Frustrating spins 1/2 on a polyhedron of 4 triangles, 6 quadrilaterals and 1 hexagon

All 12 sites have spin s = 1/2. H = Σ J Sᵢ·Sⱼ over 21 bonds:
J = 1 on 1–3, 1–6, 2–3, 2–12, 3–4, 3–11, 4–6, 5–6, 5–9, 6–7, 7–9, 8–9, 8–12, 9–10, 10–12, 11–12
J = x on 1–2, 4–5, 6–12, 7–8, 10–11
As x rises from 0, bound the first point x* at which the ground state's total spin changes.

Bounds are rounded outwards (lower ones down, upper ones up), and the intercepts and slopes of the states' lines are rounded up. Percentages come from the printed bounds.

Write H = A + xB. For x ≤ 0, Lieb–Mattis applies to the sublattices {1,2,4,5,7,8,10,11} and {3,6,9,12}, of spins 8×1/2 = 4 and 4×1/2 = 2, so S = 2. Let E be the lowest energy with S = 2, and F that of the other 6 sectors. Certified diagonalization (<0.1 s) gives, at x = 0:
S | multiplets | energy ≥ | slope ⟨B⟩ ≤
0 | 132 | −4.837 | −0.183
1 | 297 | −5.194 | 0.353
2 | 275 | −5.825 | 1.001
3 | 154 | −4.045 | 1.067
4 | 54 | −1.762 | 1.149
5 | 11 | 0.999 | 1.251
The one sector left out has energy ≥ 3.999.

Split B into solvable pieces:
  S₁·S₂ ≥ −(1/2)×(1/2 + 1) = −0.75; likewise S₇·S₈
  S₄·S₅ ≥ −(1/2)×(1/2 + 1) = −0.75; likewise S₁₀·S₁₁
  S₆·S₁₂ ≥ −(1/2)×(1/2 + 1) = −0.75
So B ≥ −2×0.75 − 2×0.75 − 0.75 = −3.75. By Weyl, F ≥ −5.194 − 3.75x while E's state at x = 0 gives E ≤ −5.824 + 1.001x, so x* ≥ 0.63/4.751 ≥ 0.132.

E and F are concave, so they lie above their chords and below their states' lines ⟨A⟩ + x⟨B⟩. The spin holds while one of E's lines is under F's chords, and has changed once one of F's lines is under E's chords. A coarse scan first finds the spin changed at x = 1, so start there.
x = 1: E ≥ −5.063 with line −5.312 + 0.251x, and F ≥ −6.193 (S = 0) with line −4.044 − 2.147x.
  −5.824 + 1.001x minus F's chord is −0.63 at 0 and 1.37 at 1, so x* ≥ 1×0.63/2 ≥ 0.31.
  −4.044 − 2.147x minus E's chord is 1.781 at 0 and −1.128 at 1, so x* ≤ 1×1.781/2.909 ≤ 0.62.
x = 0.5: E ≥ −5.362 with line −5.772 + 0.822x, and F ≥ −5.293 (S = 0) with line −4.572 − 1.438x.
  [0, 0.5] is safe: at worst, at 0.5, −5.361 < −5.293.
  −5.772 + 0.822x minus F's chord is −0.068 at 0.5 and 1.243 at 1, so x* ≥ 0.5 + 0.5×0.068/1.311 ≥ 0.5259.
  −4.572 − 1.438x minus E's chord is 0.071 at 0.5 and −0.947 at 1, so x* ≤ 0.5 + 0.5×0.071/1.018 ≤ 0.5349.
x = 0.54: E ≥ −5.3296 with line −5.7605 + 0.7982x, and F ≥ −5.3509 (S = 0) with line −4.541 − 1.4995x.
  −5.7605 + 0.7982x minus F's chord is −0.0684 at 0.5 and 0.021428 at 0.54, so x* ≥ 0.5 + 0.04×0.0684/0.089828 ≥ 0.5304.
  −4.541 − 1.4995x minus E's chord is 0.07125 at 0.5 and −0.02113 at 0.54, so x* ≤ 0.5 + 0.04×0.07125/0.09238 ≤ 0.5309.

So 0.5304 ≤ x* ≤ 0.5309. The width is 0.094% of the lower end, and Weyl's bound reached 25% of that end. To first order in x, S = 0 would cross at (−4.837 + 5.825)/(1.001 + 0.183) ≈ 0.834. Classical spins start to cant near 0.500. Further diagonalization finds a ground state with S = 0 at x = 0.532, 1, 1.5, 2, 3, 5 and 10.